Casimir bounds for a Heisenberg magnet on a graph of seven sites and eight bonds

Site i has spin sᵢ and spin vector Sᵢ (ħ = 1). Enclose the lowest eigenvalue E₀ of
  (a) H = S₁·S₂ + S₂·S₃ + S₂·S₄ + S₂·S₅ + S₂·S₆ + S₂·S₇ + S₄·S₇ + S₅·S₆, with spin 5/2 on sites 1, 2 and 3; 1/2 on sites 4, 5, 6 and 7
  (b) H = S₁·S₂ + S₂·S₃ + S₂·S₄ + S₂·S₅ + S₂·S₆ + S₂·S₇ + S₄·S₇ + S₅·S₆, with spin 2 on sites 1 and 3; 1 on site 2; 3/2 on sites 4, 5, 6 and 7
  (c) H = S₁·S₂ + S₂·S₃ + S₂·S₄ + S₂·S₅ + S₂·S₆ + S₂·S₇ + S₄·S₇ + S₅·S₆, with all spins 1
  (d) H = S₁·S₂ + S₂·S₃ + S₂·S₄ + S₂·S₅ + S₂·S₆ + S₂·S₇ + S₄·S₇ + S₅·S₆, with all spins 1/2

Bounds are rounded outwards (lower ones down, upper ones up). Percentages come from the rounded numbers as printed.

(a) Giving each term its own lowest eigenvalue, E₀ ≥ −26. Larger blocks can do better, and the addition of angular momenta solves some of them.

If the spins of two groups of sites add up to p ≥ q, the scalar product of their spin vectors is at least −q(p + 1). Allowing stars (a site with some of its neighbours), write H as the sum of the left sides in
  S₄·S₇ ≥ −(1/2)·(3/2) = −3/4
  S₅·S₆ ≥ −3/4
  S₂·(S₁ + S₃ + S₄ + S₅ + S₆ + S₇) ≥ −(5/2)·8 = −20
So E₀ ≥ −43/2 = −21.5. Allowing fully connected groups gains nothing.

For an upper bound, take the state with
  S₁ + S₃ + S₄ + S₆ (spin 6) and S₂ coupled to spin 7/2 up, with scalar product −35/2 and ⟨S₁ᶻ⟩ = ⟨S₃ᶻ⟩ = 245/108, ⟨S₂ᶻ⟩ = −35/18, ⟨S₄ᶻ⟩ = ⟨S₆ᶻ⟩ = 49/108
  S₅ᶻ = S₇ᶻ = 1/2
In a group of sites at its largest spin p, Sᵢ acts as sᵢ/p times the group's spin, and an inner bond gives sᵢsⱼ. The moments follow from a rule: if spins p and q are coupled to total spin S with Sᶻ = S, the first has the mean z component [S(S+1) + p(p+1) − q(q+1)]/(2S + 2). A bond between separate factors of the state gives ⟨Sᵢᶻ⟩⟨Sⱼᶻ⟩. This gives ⟨H⟩ = −175/24 − 175/24 − 35/24 + (−35/18)·(1/2) − 35/24 + (−35/18)·(1/2) + (49/108)·(1/2) + (1/2)·(49/108) = −2051/108 ≤ −18.9907.

Hence −21.5 ≤ E₀ ≤ −18.9907, a gap of 13% of the trial energy's depth below the spectrum's mean (at 0). Numerically (uncertified) E₀ ≈ −19.5000, so the lower bound has 80% of the slack.

(b) Term by term, E₀ ≥ −47/2.

Allowing stars, write H as the sum of the left sides in
  S₄·S₇ ≥ −(3/2)·(5/2) = −15/4
  S₅·S₆ ≥ −15/4
  S₂·(S₁ + S₃ + S₄ + S₅ + S₆ + S₇) ≥ −1·11 = −11
So E₀ ≥ −37/2 = −18.5.

Over all pairs of a group with total spin S, Σ Sᵢ·Sⱼ = [S(S+1) − Σ sᵢ(sᵢ+1)]/2. Allowing fully connected groups, write H as the sum of the left sides in
  S₂·(S₁ + S₃) ≥ −1·5 = −5
  S₂·S₄ + S₂·S₇ + S₄·S₇ ≥ (0 − 2 − 2·(15/4))/2 = −19/4
  S₂·S₅ + S₂·S₆ + S₅·S₆ ≥ −19/4
So E₀ ≥ −29/2 = −14.5.

For an upper bound, take the state with
  S₁ + S₃ (spin 4) and S₂ coupled to spin 3 up, with scalar product −5 and ⟨S₁ᶻ⟩ = ⟨S₃ᶻ⟩ = 15/8, ⟨S₂ᶻ⟩ = −3/4
  the singlets S₄·S₇ = S₅·S₆ = −15/4
This gives ⟨H⟩ = −5/2 − 5/2 − 15/4 − 15/4 = −25/2 = −12.5.

Hence −14.5 ≤ E₀ ≤ −12.5, a gap of 16% of the trial energy's depth below the spectrum's mean (at 0). Numerically E₀ ≈ −12.5000, so the lower bound has all of the slack.

(c) Term by term, E₀ ≥ −16.

Allowing stars, write H as the sum of the left sides in
  S₄·S₇ ≥ −1·2 = −2
  S₅·S₆ ≥ −2
  S₂·(S₁ + S₃ + S₄ + S₅ + S₆ + S₇) ≥ −1·7 = −7
So E₀ ≥ −11.

Allowing fully connected groups, write H as the sum of the left sides in
  S₂·(S₁ + S₃) ≥ −1·3 = −3
  S₂·S₄ + S₂·S₇ + S₄·S₇ ≥ (0 − 3·2)/2 = −3
  S₂·S₅ + S₂·S₆ + S₅·S₆ ≥ −3
So E₀ ≥ −9.

For an upper bound, take the state with
  S₁ + S₃ (spin 2) and S₂ coupled to spin 1 up, with scalar product −3 and ⟨S₁ᶻ⟩ = ⟨S₃ᶻ⟩ = 3/4, ⟨S₂ᶻ⟩ = −1/2
  the singlets S₄·S₇ = S₅·S₆ = −2
This gives ⟨H⟩ = −3/2 − 3/2 − 2 − 2 = −7.

Hence −9 ≤ E₀ ≤ −7, a gap of 29% of the trial energy's depth below the spectrum's mean (at 0). Numerically E₀ ≈ −7.0000, so the lower bound has all of the slack.

(d) Term by term, E₀ ≥ −6.

Allowing stars, write H as the sum of the left sides in
  S₄·S₇ ≥ −(1/2)·(3/2) = −3/4
  S₅·S₆ ≥ −3/4
  S₂·(S₁ + S₃ + S₄ + S₅ + S₆ + S₇) ≥ −(1/2)·4 = −2
So E₀ ≥ −7/2 = −3.5.

Allowing fully connected groups, write H as the sum of the left sides in
  S₂·(S₁ + S₃) ≥ −(1/2)·2 = −1
  S₂·S₄ + S₂·S₇ + S₄·S₇ ≥ (3/4 − 3·(3/4))/2 = −3/4
  S₂·S₅ + S₂·S₆ + S₅·S₆ ≥ −3/4
So E₀ ≥ −5/2 = −2.5.

For an upper bound, take the state with
  S₁ + S₃ (spin 1) and S₂ coupled to spin 1/2 up, with scalar product −1 and ⟨S₁ᶻ⟩ = ⟨S₃ᶻ⟩ = 1/3, ⟨S₂ᶻ⟩ = −1/6
  the singlets S₄·S₇ = S₅·S₆ = −3/4
This gives ⟨H⟩ = −1/2 − 1/2 − 3/4 − 3/4 = −5/2 = −2.5. The bounds meet, so E₀ = −5/2 = −2.5.